Certified bond orders and charges of a C₁₂H₁₂ dianion with one square in the Hubbard model

The neutral parent is C₁₂H₁₂, with the SMILES [CH2]C(=C)C=CC1=CC=C1C([CH2])=C. Its 12 carbons, numbered in that order, have one π orbital each, and the 12 bonds are 1–2–3, 4–5–…–11, 2–4, 6–9 and 10–12. The Hamiltonian is H = −t Σ hᵢⱼ + U Σ nᵢ↑nᵢ↓, where hᵢⱼ = Σσ (c†ᵢσ cⱼσ + h.c.) hops along a bond. Here t = 1 and U = 2, so energies are in units of t.

Consider the lowest state of this finite lattice model with 14 π electrons and total spin S = Sᶻ = 0, or the equal mixture if there are several. We bound its expectation values of 12 local operators X, such as h₄₅, n₉, n₁↑n₁↓ and S₄·S₅. A bond's order is ⟨hᵢⱼ⟩/2.

Bounds are rounded outwards (lower ones down, upper ones up, after a tiny safety margin that can shift even round values). Ratios and percentages come from the printed numbers.

The Hückel levels are ±2.355, ±1.855, ±1.473, ±0.920 and 0 (four times), so 14 free electrons leave an open shell, with six in the four orbitals at 0. A Lanczos vector of spin 0 over 627,264 determinants shows that the lowest singlet has ⟨H⟩ ≤ −6.1799, against −5.6249 for the best determinant found, a correlation energy of 0.5550. So that singlet's ⟨X⟩ lies between the least and greatest values over all moments that obey its ceiling on ⟨H⟩, make ⟨A†B⟩ a positive semidefinite matrix, and have ⟨A†Z⟩ = 0 for Z = Σnᵢ − 14 and the total Sᶻ and S⁺. They are also invariant under spin rotations and the four permutations of the atoms that preserve H. A and B run over 1, cᵢσ, nᵢ, nᵢ↑nᵢ↓, cᵢ↑cᵢ↓ and the spins Sᵢ and the families below, together with adjoints, spin-rotated images and i ↔ j.

level | added | moments | ⟨H⟩ ≥ | room under the ceiling | room/correlation energy | seconds for all X
1 | nᵢ↓cᵢ↑ on the 12 atoms | 486 | −7.0344 | 0.8545 | 154% | 7.7
2 | Sᶻᵢcⱼ↑ + S⁻ᵢcⱼ↓ on the 12 bonds | 988 | −6.5920 | 0.4121 | 74% | 33
3 | Sᶻᵢcₖ↑ + S⁻ᵢcₖ↓ on the 14 pairs i, k two bonds apart | 1878 | −6.3612 | 0.1813 | 33% | 150
4 | stationarity conditions, ⟨[H, A†B]⟩ = 0, true of any eigenstate, for A and B of the form cᵢ↑ or nᵢ↓cᵢ↑ | 2009 | −6.3573 | 0.1774 | 32% | 210

Each end of each interval on ⟨X⟩ has its own verified certificate.

X | level 1 | level 2 | level 3 | level 4 | symmetry-averaged trial state
h₁₂ | [0.45, 1.42] | [0.68, 1.40] | [0.828, 1.345] | [0.908, 1.310] | 1.133
h₂₄ | [−0.35, 1.73] | [0.07, 1.55] | [0.366, 1.370] | [0.542, 1.173] | 0.918
h₄₅ | [0.00, 1.96] | [0.51, 1.85] | [0.782, 1.685] | [0.905, 1.574] | 1.292
h₅₆ | [−0.20, 1.86] | [0.30, 1.71] | [0.639, 1.562] | [0.780, 1.404] | 1.179
h₆₉ | [−0.53, 1.76] | [−0.18, 1.50] | [0.053, 1.342] | [0.231, 1.213] | 0.715
h₄₅ − h₆₉ | [−1.08, 2.05] | [−0.54, 1.65] | [−0.213, 1.363] | [−0.058, 1.139] | 0.577
n₂ | [0.53, 1.72] | [0.69, 1.54] | [0.813, 1.385] | [0.981, 1.245] | 1.051
n₉ | [0.56, 1.88] | [0.74, 1.74] | [0.856, 1.609] | [0.970, 1.463] | 1.355
n₁↑n₁↓ | [−0.01, 0.79] | [0.01, 0.65] | [0.048, 0.556] | [0.071, 0.526] | 0.145
n₉↑n₉↓ | [−0.01, 0.88] | [0.02, 0.75] | [0.073, 0.635] | [0.116, 0.540] | 0.425
S₄·S₅ | [−0.72, 0.72] | [−0.58, 0.07] | [−0.464, −0.026] | [−0.444, −0.051] | −0.229
S₆·S₉ | [−0.70, 0.70] | [−0.48, 0.15] | [−0.364, 0.102] | [−0.349, 0.091] | −0.059

No level proves that bond 4–5 has a higher order than 6–9, that atom 9 has a negative π charge or that atom 2 has a negative π charge, as in the trial state. Subtracting level 4's intervals of h₄₅ and h₆₉ would give [−0.308, 1.343], 1.38 times as wide as bounding the difference itself. Stationarity narrows the intervals by 6% for S₆·S₉ up to 54% for n₂.

A worse trial state raises the ceiling. At level 3 the interval for h₆₉ then grows like this:

ceiling raised by | room | interval | width/√room
0 | 0.1813 | [0.053, 1.342] | 3.0
0.2 | 0.3813 | [−0.222, 1.546] | 2.9
0.5 | 0.6813 | [−0.510, 1.740] | 2.7
3 | 3.1813 | [−1.672, 2.001] | 2.1

From the first row to the third, the width goes as the room to the power 0.42.